Intermediate Hamiltonians for the field of an exponential charge

In the continuum in three dimensions, H = −½∇² + V(r) in atomic units, with V(r) = −1/r + (1/r + 0.1)e^(−0.2r). Bound the lowest level E with ℓ = 2 and with ℓ = 3, by splitting off a solvable Coulomb Hamiltonian H₀ and projecting the rest on N functions. Errors, in brackets, are relative to the binding energy.

Bounds are rounded outwards (lower ones down, upper ones up), and the Sturmians' κ and Z in the safe direction. Errors come from the printed numbers.

Write H = H₀ + W with W > 0. By Cauchy–Schwarz, W ≥ Σ|i⟩(B⁻¹)ᵢⱼ⟨j| for any N functions, where Bᵢⱼ = ⟨i|1/W|j⟩. Bazley takes H₀'s lowest eigenstates, so the levels are bounded below by those of an N×N matrix, but capped at the first level of H₀ that is left out. Ritz's upper bound uses ⟨i|W|j⟩ in place of B⁻¹. Integrals and eigenvalues are enclosed in interval arithmetic, and errors are measured from the middle of a validated node count's interval. The tables give that matrix's lowest eigenvalue, the cap, and the resulting bounds.

For ℓ = 2, −0.0355916837 < E < −0.0355916836, and the next level is between −0.022790 and −0.022789. The base potential −1.05/r leaves W = 0.05/r + (1/r + 0.1)e^(−0.2r). H₀'s levels begin −49/800, −441/12800 and −0.02205, and its first two reduced radial functions are r³e^(−7r/20) and (1 − 7r/80)r³e^(−21r/80). In the first, ⟨1/W⟩ ≈ 41.1642, whose inverse 0.0242930 replaces ⟨W⟩ ≈ 0.0488789. For N = 2, with normalized functions, B ≈ [[41.16419, −41.07299], [−41.07299, 232.1877]] and B⁻¹ ≈ [[0.0294998, 0.00521838], [0.00521838, 0.00522997]].
N | matrix's lowest | cap | lower | Ritz | lower, next level
1 | −0.03696 | −441/12800 | −0.0370 (4.0%) | −0.0123 (65%) | −0.0345 (51%)
2 | −0.035856 | −0.02205 | −0.03586 (0.75%) | −0.03548 (0.31%) | −0.0252 (11%)
3 | −0.035736 | −49/3200 | −0.03574 (0.42%) | −0.035540 (0.15%) | −0.02364 (3.7%)
4 | −0.035697 | −9/800 | −0.03570 (0.30%) | −0.035554 (0.11%) | −0.02331 (2.3%)
6 | −0.0356703 | −49/7200 | −0.035671 (0.22%) | −0.035564 (0.078%) | −0.02313 (1.5%)

The deeper base −2.4/r, tuned for N = 6, has the levels −0.32, −0.18 and −0.1152. In its lowest state, ⟨1/W⟩ ≈ 2.23779, whose inverse 0.446869 replaces ⟨W⟩ = 65612564/119574225 ≈ 0.548718. For N = 2, with normalized functions, B ≈ [[2.237793, −0.8841956], [−0.8841956, 5.196244]] and B⁻¹ ≈ [[0.479079, 0.0815204], [0.0815204, 0.206318]].
N | matrix's lowest | cap | lower | Ritz | lower, next level
1 | 0.1269 | −0.18 | −0.180 (406%) | 0.229 (743%) | −0.180 (690%)
2 | −0.01243 | −0.1152 | −0.1152 (224%) | −0.00008 (99.8%) | −0.1152 (405%)
3 | −0.03337 | −0.08 | −0.0800 (125%) | −0.0318 (11%) | −0.0800 (251%)
4 | −0.0355546 | −72/1225 | −0.0588 (65%) | −0.035512 (0.22%) | −0.0588 (158%)
6 | −0.0355917283 | −8/225 | −0.035591729 (0.00013%) | −0.03559154 (0.00040%) | −0.0356 (56%)
The cap sets the lower bound on E at N = 1, 2, 3 and 4.

Bound Coulomb states are not complete, but the Sturmians Sₙ, which are r³ e^(−κr) times Laguerre polynomials orthonormal in the weight 1/r, are. With a base −Z/r, they make H₀ + ½κ² diagonal, with entries κ(n + 3) − Z for n = 0, 1, …. Projecting W on Sₙ/r then proves E ≥ −½κ² if that diagonal plus B⁻¹ is positive, and no omitted entry is negative. Any Z ≥ 1 keeps W positive, and Z is taken about as large as the omitted entries allow. The Ritz column uses its own κ, at which −½κ² is its result. For N = 1, κ = 0.26766 and Z = 1.06 give the entries −0.25702 and 0.01064, and B⁻¹ ≈ 0.257027 lifts the first to 7.0×10⁻⁶. For N = 2, κ = 0.266836 and Z = 1.33 give the entries −0.529492, −0.262656 and 0.00418. Then B ≈ [[1.7788014, −0.43942556], [−0.43942556, 2.0485987]], and the sum [[0.06414033, 0.1273345], [0.1273345, 0.2527959]] has determinant 3.4×10⁻⁷.
N | κ | Z | lower | Sturmian Ritz | time
1 | 0.26766 | 1.06 | −0.03583 (0.67%) | −0.0312 (12%) | 0.1 s
2 | 0.266836 | 1.33 | −0.0356008 (0.026%) | −0.035519 (0.20%) | 0.2 s
3 | 0.2668036 | 1.6 | −0.03559209 (0.0011%) | −0.035575 (0.047%) | 0.4 s
4 | 0.266802213 | 1.86 | −0.035591711 (0.000077%) | −0.03559077 (0.0026%) | 0.6 s
From below, four Sturmians beat the best result with six bound states.

For ℓ = 3, −0.0258328358 < E < −0.0258328357, and the next level is between −0.017229 and −0.017228. With the base −1.05/r, H₀'s levels begin −441/12800, −0.02205 and −49/3200, and its first two reduced radial functions are r⁴e^(−21r/80) and (1 − 21r/400)r⁴e^(−21r/100). In the first, ⟨1/W⟩ ≈ 152.427, whose inverse 0.00656052 replaces ⟨W⟩ ≈ 0.0137182. For N = 2, with normalized functions, B ≈ [[152.4269, −121.8493], [−121.8493, 505.0579]] and B⁻¹ ≈ [[0.00812811, 0.00196097], [0.00196097, 0.00245307]].
N | matrix's lowest | cap | lower | Ritz | lower, next level
1 | −0.02789 | −0.02205 | −0.0279 (8.0%) | −0.0207 (20%) | −0.0221 (28%)
2 | −0.02685 | −49/3200 | −0.0269 (4.1%) | −0.02541 (1.6%) | −0.0191 (11%)
3 | −0.026528 | −9/800 | −0.02653 (2.7%) | −0.02560 (0.90%) | −0.0185 (7.4%)
4 | −0.026383 | −441/51200 | −0.02639 (2.2%) | −0.02567 (0.63%) | −0.01821 (5.7%)
6 | −0.026258 | −0.0055125 | −0.02626 (1.7%) | −0.02572 (0.44%) | −0.01798 (4.4%)

The deeper base −2.2/r, tuned for N = 6, has the levels −0.15125, −0.0968 and −121/1800. In its lowest state, ⟨1/W⟩ ≈ 5.37382, whose inverse 0.186087 replaces ⟨W⟩ ≈ 0.223368. For N = 2, with normalized functions, B ≈ [[5.373824, −2.045472], [−2.045472, 10.82071]] and B⁻¹ ≈ [[0.200515, 0.0379039], [0.0379039, 0.0995805]].
N | matrix's lowest | cap | lower | Ritz | lower, next level
1 | 0.03484 | −0.0968 | −0.0968 (275%) | 0.0722 (379%) | −0.0968 (462%)
2 | −0.01844 | −121/1800 | −0.0673 (161%) | −0.0138 (47%) | −0.0673 (291%)
3 | −0.025406 | −121/2450 | −0.0494 (91%) | −0.02506 (3.0%) | −0.0494 (187%)
4 | −0.02583080 | −121/3200 | −0.0379 (47%) | −0.0258276 (0.020%) | −0.0379 (120%)
6 | −0.0258328465 | −0.0242 | −0.025832847 (0.000044%) | −0.025832814 (0.000084%) | −0.0242 (40%)
The cap sets the lower bound on E at N = 1, 2, 3 and 4.

With Sturmians, the entries are κ(n + 4) − Z. For N = 1, κ = 0.22755 and Z = 1.13 give the entries −0.2198 and 0.00775, and B⁻¹ ≈ 0.219822 lifts the first to 0.000022. For N = 2, κ = 0.2273071 and Z = 1.36 give the entries −0.4507716, −0.2234645 and 0.0038426. Then B ≈ [[2.1607253, −0.36018980], [−0.36018980, 2.2261797]], and the sum [[0.0248645, 0.0769566], [0.0769566, 0.238187]] has determinant 8.2×10⁻⁸.
N | κ | Z | lower | Sturmian Ritz | time
1 | 0.22755 | 1.13 | −0.025890 (0.22%) | −0.0245 (5.2%) | 80 ms
2 | 0.2273071 | 1.36 | −0.0258343 (0.0057%) | −0.025818 (0.057%) | 0.2 s
3 | 0.2273028 | 1.59 | −0.02583329 (0.0018%) | −0.0258308 (0.0079%) | 0.4 s
4 | 0.22730119 | 1.81 | −0.025832916 (0.00031%) | −0.0258315 (0.0052%) | 0.6 s
From below, these Sturmians don't beat the best result with six bound states.